Ising model on the centred rectangular lattice, with J₁, J₃, J₄ and J₆

The infinite centred rectangular lattice consists of the integer points (x, y) with x + y even, with metric R² = x² + 2y². Each site has a spin σ = ±1, and H = Σ J σᵢσⱼ, counting each pair once, with couplings labelled by symmetry class.

class | R² | example | pairs per site
1 | 3 | (0,0) to (1,1) | 2
3 | 8 | (0,0) to (0,2) | 1
4 | 11 | (0,0) to (3,1) | 2
6 | 16 | (0,0) to (4,0) | 1

Bound the ground-state energy per site, E₀, for (J₁, J₃, J₄, J₆) = (6, 1, −3, −2), (4, 4, 3, 4), (−3, 2, 1, 1), (3, 1, −1, 1), (−8, 6, 3, −8), (5, −1, −2, 1), (−4, −1, 1, 1) and (−1, −1, 1, −1).

With spatial averages C = ⟨σᵢσⱼ⟩, the energy per site is E = 2J₁C₁ + J₃C₃ + 2J₄C₄ + J₆C₆. An inequality that holds in every state of a small cluster can be averaged over all the cluster's symmetry images. That makes it a linear constraint on these moments in any configuration, periodic or not. Below, a, b, c, … are the values on a cluster's sites, in order, and brackets give the classes of their pairs. Each step adds a constraint that the last optimum violates, and minimizes E again. The steps were picked from a wider search, with the final certificate known.

For (6, 1, −3, −2), E = 12C₁ + C₃ − 6C₄ − 2C₆. Term by term, E ≥ −21 at the moments (C₁, C₃, C₄, C₆) = (−1, −1, 1, 1).
On the triangle a (0,0), b (4,0), c (1,1) [ac in class 1; bc in 4; ab in 6], ⟨(a−b+c)²⟩ = 3 + 2C₁ − 2C₄ − 2C₆ ≥ 1, as the sum is odd, so L₁ = 1 + C₁ − C₄ − C₆ ≥ 0. It was −2 at the last optimum; now linear programming gives E ≥ −17 at (−1, −1, 1, −1).
On the triangle a (0,0), b (3,1), c (0,2) [ac in 3; ab, bc in 4], (a−b+c)² ≥ 1 gives L₂ = 1 + C₃ − 2C₄ ≥ 0. It was −2; now E ≥ −15 at (−1, 1, 1, −1).
On the parallelogram a (2,0), b (−1,1), c (0,0), d (1,1) [bc, cd, da in 1; ab in 4], one of a = b, b ≠ c, c ≠ d, d ≠ a must fail. Their failure rates obey (1 − C₄)/2 + 3(1 + C₁)/2 ≥ 1, or L₃ = 2 + 3C₁ − C₄ ≥ 0. It was −2; now E ≥ −29/3 at (−2/3, −1, 0, 1/3).
On (0,0), (1,1), (0,2) [ab, bc in 1; ac in 3], (a+b+c)² ≥ 1 gives L₄ = 1 + 2C₁ + C₃ ≥ 0. It was −4/3; now E ≥ −9 at (−1/2, 0, 1/2, 0).
On a (1,−1), b (−2,0), c (0,0), d (2,0), e (1,1) [ac, ad, ce, de in 1; bc, cd in a further class 2, with R² = 4; ae in 3; ab, be in 4; bd in 6], ⟨(a−b+c+d+e)²⟩ = 5 + 8C₁ + 2C₃ − 4C₄ − 2C₆ ≥ 1, so L₅ = 2 + 4C₁ + C₃ − 2C₄ − C₆ ≥ 0. It was −1; now E ≥ −25/3 at (−1/3, 1, 1, −1/3).
The certificate is E + 25/3 = (4/3)L₃ + 2L₅ + (1 − C₃) + (2/3)(1 − C₄), in which no term is negative. From above, a search of periodic cells suggests σ = +1 only where x ≡ 0 mod 3 (3-site cell). Per cell 4 of 6, 0 of 3, 0 of 6 and 2 of 3 pairs are antiparallel, which matches the optimum, so E₀ = −25/3.
Relative to the ordering energy (a uniformly random configuration’s energy minus this one’s), 25/3, the gap went 152%, 104%, 80%, 16%, 8.0%, 0, and dropping one constraint reopens it to 8.0% (L₃) or 8.0% (L₅). For general couplings the multipliers are (2J₁ + 4J₆)/3 on L₃, −J₆ on L₅, −J₃ − J₆ on (1 − C₃) and (2J₆ − 2J₁ − 6J₄)/3 on (1 − C₄). Varying J₃ alone, the proof holds for J₃ ≤ 2.

For (4, 4, 3, 4), E = 8C₁ + 4C₃ + 6C₄ + 4C₆. With L₁ to L₅, E ≥ −14 at (−1, 1, −1, −1).
On the sites of L₁, (a+b+c)² ≥ 1 gives L₆ = 1 + C₁ + C₄ + C₆ ≥ 0. It was −2; now E ≥ −10 at (0, −1, −1, 0).
On the sites of L₂, (a+b+c)² ≥ 1 gives L₇ = 1 + C₃ + 2C₄ ≥ 0. It was −2; now E ≥ −8 at (0, −1, 0, −1).
The certificate is E + 8 = 2L₄ + 4L₆ + L₇ + (1 + C₃). Take σ = −1 only where x + 2y ≡ 0, 1, 3, 6 mod 8 (8-site cell). Per cell 8 of 16, 8 of 8, 8 of 16 and 8 of 8 pairs are antiparallel, which matches the optimum, so E₀ = −8.
Relative to the ordering energy, 8, the gap went 75%, 25%, 0, and dropping one constraint reopens it to 20% (L₄), 75% (L₆) or 25% (L₇). As C₄ = (1/2)L₇ − (1/2)(1 + C₃), any configuration within ε of E₀ has −(1/2)ε ≤ C₄ ≤ (1/2)ε.

For (−3, 2, 1, 1), E = −6C₁ + 2C₃ + 2C₄ + C₆. With L₁ to L₇, E ≥ −9 at (1, −1, 0, −1).
On the sites of L₄, (a−b+c)² ≥ 1 gives L₈ = 1 − 2C₁ + C₃ ≥ 0. It was −2; now E ≥ −7 at (1, 1, −1, −1).
On the parallelogram a (2,0), b (1,1), c (0,0), d (−1,1) [ab, bc, cd in 1; da in 4], one of a = b, b = c, c = d, d ≠ a must fail. Their failure rates obey 3(1 − C₁)/2 + (1 + C₄)/2 ≥ 1, or L₉ = 2 − 3C₁ + C₄ ≥ 0. It was −2; now E ≥ −5 at (1/2, 0, −1/2, −1).
The certificate is E + 5 = (1/2)L₇ + (3/2)L₈ + L₉ + (1 + C₆). Take σ = −1 only where x − y ≡ 0, 2 mod 8 (4-site cell). Per cell 2 of 8, 2 of 4, 6 of 8 and 4 of 4 pairs are antiparallel, which matches the optimum, so E₀ = −5.
Relative to the ordering energy, 5, the gap went 80%, 40%, 0, and dropping one constraint reopens it to 40% (L₈) or 40% (L₉). Dropping just L₇ costs nothing. The simpler choice of σ = +1 everywhere has moments (1, 1, 1, 1), so the certificate's nonzero terms are L₇ = 4 and 1 + C₆ = 2, and it lies (1/2)·4 + 2 = 4 above the lower bound.

For (3, 1, −1, 1), E = 6C₁ + C₃ − 2C₄ + C₆. With L₁ to L₉, E ≥ −5 at (−1/2, 0, 1/2, −1).
The certificate is E + 5 = (1/4)L₂ + (3/2)L₃ + (3/4)L₄ + (1 + C₆). Take σ = −1 only where 3x − y ≡ 0, 2 mod 8 (4-site cell). Per cell 6 of 8, 2 of 4, 2 of 8 and 4 of 4 pairs are antiparallel, which matches the optimum, so E₀ = −5.
Relative to the ordering energy, 5, dropping one constraint reopens the gap to 6.7% (L₃). Dropping just L₂ or L₄ costs nothing. For general couplings the multipliers are (J₃ − J₁ − 3J₄)/4 on L₂, (J₁ − J₃ − J₄)/2 on L₃, (J₁ + 3J₃ + 3J₄)/4 on L₄ and J₆ on (1 + C₆). Varying J₃ alone, the proof holds for 0 ≤ J₃ ≤ 4. Below 0 the structure is beaten by σ = −1 only where x ≡ 0, 1, 3, 6 mod 8 (8-site cell), with moments (−1/2, 1, 1/2, −1). Above 4 it is beaten by σ = −1 only where x + 2y ≡ 0, 1, 3, 6 mod 8 (8-site cell), with moments (0, −1, 0, −1).

For (−8, 6, 3, −8), E = −16C₁ + 6C₃ + 6C₄ − 8C₆. With L₁ to L₉, E ≥ −19 at (1/2, 0, −1/2, 1).
On the sites of L₁, (b+c−a)² ≥ 1 gives L₁₀ = 1 − C₁ + C₄ − C₆ ≥ 0. It was −1; now E ≥ −14 at (0, −1, 0, 1).
The certificate is E + 14 = (1/2)L₇ + (11/2)L₈ + 5L₁₀ + 3(1 − C₆). Take σ = −1 only where x − y ≡ 0 mod 4 (2-site cell). Per cell 2 of 4, 2 of 2, 2 of 4 and 0 of 2 pairs are antiparallel, which matches the optimum, so E₀ = −14.
Relative to the ordering energy, 14, the gap went 36%, 0, and dropping one constraint reopens it to 38% (L₈) or 36% (L₁₀). Dropping just L₇ costs nothing. As C₁ = (1/4)L₇ − (1/4)L₈ − (1/2)L₁₀ + (1/2)(1 − C₆), any configuration within ε of E₀ has −(1/10)ε ≤ C₁ ≤ (1/2)ε.

For (5, −1, −2, 1), E = 10C₁ − C₃ − 4C₄ + C₆. With L₁ to L₁₀, E ≥ −28/3 at (−1/3, 1, 1, −1).
On the sites of L₁, (a+b−c)² ≥ 1 gives L₁₁ = 1 − C₁ − C₄ + C₆ ≥ 0. It was −2/3; now E ≥ −9 at (−1/2, 1, 1/2, −1).
The certificate is E + 9 = (7/2)L₃ + (1/2)L₁₁ + (1 − C₃) + (1/2)(1 + C₆). Take σ = −1 only where x ≡ 0, 1, 3, 6 mod 8 (8-site cell). Per cell 12 of 16, 0 of 8, 4 of 16 and 8 of 8 pairs are antiparallel, which matches the optimum, so E₀ = −9.
Relative to the ordering energy, 9, the gap went 3.7%, 0, and dropping one constraint reopens it to 26% (L₃) or 3.7% (L₁₁). The simpler choice of σ = +1 only where x ≡ 0 mod 3 (3-site cell) has moments (−1/3, 1, 1, −1/3), so the certificate's nonzero term is 1 + C₆ = 2/3, and it lies (1/2)·(2/3) = 1/3 above the lower bound.

For (−4, −1, 1, 1), E = −8C₁ − C₃ + 2C₄ + C₆. With L₁ to L₁₁, E ≥ −7 at (1/2, 1, −1/2, −1).
The certificate is E + 7 = (5/2)L₉ + (1/2)L₁₁ + (1 − C₃) + (1/2)(1 + C₆). Take σ = −1 only where x ≡ 0, 1, 2, 3 mod 8 (8-site cell). Per cell 4 of 16, 0 of 8, 12 of 16 and 8 of 8 pairs are antiparallel, which matches the optimum, so E₀ = −7.
Relative to the ordering energy, 7, dropping one constraint reopens the gap to 71% (L₉) or 14% (L₁₁). For general couplings the multipliers are (J₄ − J₁)/2 on L₉, (−J₁ − 3J₄)/2 on L₁₁, −J₃ on (1 − C₃) and (J₁ + 3J₄ + 2J₆)/2 on (1 + C₆). Varying J₆ alone, the proof holds for J₆ ≥ 1/2. Below 1/2 the structure is beaten by σ = +1 everywhere, with moments (1, 1, 1, 1).

For (−1, −1, 1, −1), E = −2C₁ − C₃ + 2C₄ − C₆. With L₁ to L₁₁, E ≥ −10/3 at (1/3, 1, −1, −1/3).
The certificate is E + 10/3 = (1/3)L₉ + L₁₀ + (1 − C₃) + (2/3)(1 + C₄). Take σ = −1 only where x ≡ 0, 1, 2 mod 6 (6-site cell). Per cell 4 of 12, 0 of 6, 12 of 12 and 4 of 6 pairs are antiparallel, which matches the optimum, so E₀ = −10/3.
Relative to the ordering energy, 10/3, dropping one constraint reopens the gap to 20% (L₉) or 40% (L₁₀). The simpler choice of σ = −1 only where x ≡ 0 mod 2 (2-site cell) has moments (−1, 1, −1, 1), so the certificate's nonzero term is L₉ = 4, and it lies (1/3)·4 = 4/3 above the lower bound.

The searches whose results were kept took under 0.01 s, with candidate clusters and inequalities already listed.